Three bosons in a box, in one dimension

Three bosons (ħ = m = 1) move in the continuum between hard walls at x = ±2. They have the Rydberg-dressed repulsion w(r) = 0.5/[1 + (r/2)⁶]. E is the lowest level, and E′ the second level.

Bounds, including those on w and one-particle levels, are rounded outwards (lower ones down, upper ones up). Gaps come from the printed numbers.

The lowest one-particle levels are:
orbital | free wavenumber | energy | certified at least
1 | (1/4)π | 0.308 | 0.308
2 | (1/2)π | 1.234 | 1.233
3 | (3/4)π | 2.776 | 2.775
Dropping w gives E ≥ 3 × 0.308 = 0.924, and w ≥ w(4) ≥ 0.007 for each of three pairs raises that to 0.945.

A preliminary trial state gives E ≤ 2.31. Bazley's inequality w ≥ P[P(w + c)⁻¹P]⁻¹P − c holds for any projection P and shift c > 0. If P keeps the orbital products with energy under the cutoff 2.31 + 3c, all others stay at or above 2.31, and a finite matrix gives the bound. Projected singly, the pairs in the orbitals (1,1,1), even or odd under exchange, would trade means for harmonic means:
pair | number | ⟨w⟩ | 1/⟨1/(w + 0.15)⟩ − 0.15
(1,1) even | 3 | 0.463 | 0.443
First order is about 0.924 + 3 × 0.463 ≈ 2.313. The cutoff 2.76 keeps two states and gives 2.253. The final trial state's main configurations in the first eight orbitals have these uncertified weights.
orbitals | energy | in that matrix's lowest state | in the final trial state
(1,1,1) | 3 × 0.308 = 0.924 | 1.0000 | 0.9930
(1,2,2) | 0.308 + 2 × 1.233 = 2.774 | left out | 0.0037
(1,1,3) | 2 × 0.308 + 2.775 = 3.391 | left out | 0.0032
all others | – | under 0.0005 | 0.0001

Rayleigh–Ritz gives upper bounds, and gaps are relative to w's effect, 1.38.
c | cutoff | states | lower | upper | gap | time
0.15 | 2.76 | 2 | 2.253 | 2.315 | 4.5% | 30 ms
1 | 5.31 | 7 | 2.2982 | 2.3014 | 0.23% | 30 ms
3 | 11.31 | 22 | 2.300428 | 2.300489 | 0.0044% | 30 ms
7 | 23.31 | 63 | 2.3004713 | 2.3004744 | 0.00022% | 30 ms
At the fixed cutoff 11.31, c = 0.15 gives 2.300097, c = 1.5 gives 2.300380, c = 3 gives 2.300428 and c = 3.3 gives only the omitted states' 11.31 − 3 × 3.3 = 1.41. Altogether 2.3004713 ≤ E ≤ 2.3004744.

The same method encloses the other states.
state | bound without w | main orbitals and weight | lower | upper | minus E
second level | 1.849 | (1,1,2), 99% | 3.2773573 | 3.2773622 | [0.9768829, 0.9768909]
third level | 2.774 | (1,2,2), 93% | 4.0915043 | 4.0915119 | [1.7910299, 1.7910406]

Other repulsions give:
w | E | E′ − E
0.05/[1 + (r/2)⁶] | [1.06404, 1.06405] | [0.92995, 0.92997]
0.125/[1 + (r/2)⁶] | [1.27172, 1.27173] | [0.93718, 0.93720]
0.25/[1 + (r/2)⁶] | [1.61651, 1.61653] | [0.94975, 0.94978]
0.75/[1 + (r/2)⁶] | [2.97568, 2.97569] | [1.00627, 1.00629]